Barta's bound for the XXZ model on a 12-site fragment of the honeycomb lattice

For 12 spins 1/2, H = Σ (SᵢˣSⱼˣ + SᵢʸSⱼʸ + 2 SᵢᶻSⱼᶻ) over 13 bonds: 1–2, 1–3, 2–4, 3–6, 4–5, 4–7, 6–7, 6–8, 7–9, 8–11, 9–10, 9–12, 11–12. Bound the lowest energy E with total Sᶻ = 1, and the step from E to the lowest energy with Sᶻ = 2.

Bounds are rounded outwards (lower ones down, upper ones up) unless marked “about”, and the stars' minima are rounded down. Errors and the step's range come from the printed bounds.

Rotating the sublattice {1,4,6,9,11} by π about z (Marshall) makes every exchange element −1/2, so E ≥ min Hψ/ψ for any ψ > 0 on the 792 configurations with 5 spins down. If a counts antiparallel bonds, ψ = 1 has Hψ/ψ = 6.5 − 1.5a. As a is at most 13 and averages 13×2×5×7/(12×11) = 455/66, −13 ≤ E ≤ −3.840.

Take ψ = tᵃ with t = 1.56. Exchanging an antiparallel bond's spins adds −½t^(the change in a) to the diagonal energy. The worst configuration at each a:
a | configurations | down spins of the worst | Hψ/ψ
13 | 1 | {1,4,6,9,11} | −6.5 − ½(6t⁻² + 4t⁻³ + 3t⁻⁴) ≥ −8.513
11 | 9 | {1,5,6,9,11} | −4.5 − ½(t² + 1 + 6t⁻² + 3t⁻³) ≥ −7.845
10 | 36 | {1,3,4,9,11} | −3.5 − ½(t³ + 2 + 5t⁻² + 2t⁻³) ≥ −7.689
9 | 91 | {1,4,7,9,11} | −2.5 − ½(t⁴ + 4 + 2t⁻¹ + 2t⁻²) ≥ −8.514
8 | 158 | {1,3,5,9,11} | −1.5 − ½(t³ + 2t² + 2 + 2t⁻² + t⁻³) ≥ −7.375
7 | 171 | {2,4,6,7,11} | −0.5 − ½(t⁴ + 2t² + t + 1 + t⁻¹ + t⁻²) ≥ −7.701
6 | 150 | {2,4,8,10,11} | 0.5 − ½(t³ + 4t² + 1) ≥ −6.766
5 | 116 | {2,4,6,7,8} | 1.5 − ½(t⁴ + t³ + 3t²) ≥ −7.010
4 | 50 | {3…7} | 2.5 − ½(t⁴ + 2t³ + t²) ≥ −5.475
3 | 8 | {4,5,7,9,10} | 3.5 − ½(t⁴ + 2t³) ≥ −3.258
2 | 2 | {1…5} | 4.5 − ½(t⁴ + t³) ≥ −0.360
So E ≥ −8.514. Raising t worsens the row a = 9, and lowering it a = 13. Numerically, those values of a hold 6.4% and 61% of the true state's weight.

For comparison, a star of d bonds with Sᶻ = m has its lowest level at −Δ/4 − ½√((d+1)²/4 + (Δ² − 1)m²) if |m| ≤ (d − 1)/2, where Δ = 2 is the zz coupling. Its polarized states, at Δd/4, lie higher. H is the sum of the stars of 2 and 3 bonds around {1,4,6,9,11}, with the minima −0.5 − ½√(1.5² + 3×0.5²) and −0.5 − ½√(2² + 3×1²), so E ≥ −2×1.367 − 3×1.823 = −8.203.

The eigenvector certifies −7.70294 ≤ E ≤ −7.70293. Barta's and Rayleigh's bounds, each optimized, with parameters counted after symmetry and errors relative to that upper end:
  tᵃ (1 parameter): −8.513 (11%) and −7.226 (6.2%)
  a factor per bond and site (13 parameters): −7.848 (1.9%) and −7.540 (2.1%)
  + pairs at distance 2 (23 parameters, 0.1 s): −7.809 (1.4%) and −7.655 (0.62%)
  + all pairs (35 parameters, 0.2 s): −7.782 (1.0%) and −7.675 (0.36%)
Rayleigh's best t is about 2.397, and at its unrounded value Barta's bound is about −30.6.

With 4 spins down, such functions give [−6.055, −5.873]. So by them alone the step lies between −6.055 + 7.675 = 1.62 and −5.873 + 7.782 = 1.909. That sector's eigenvector certifies [−5.89668, −5.89667], and the two eigenvectors narrow the difference to [1.80625, 1.80627].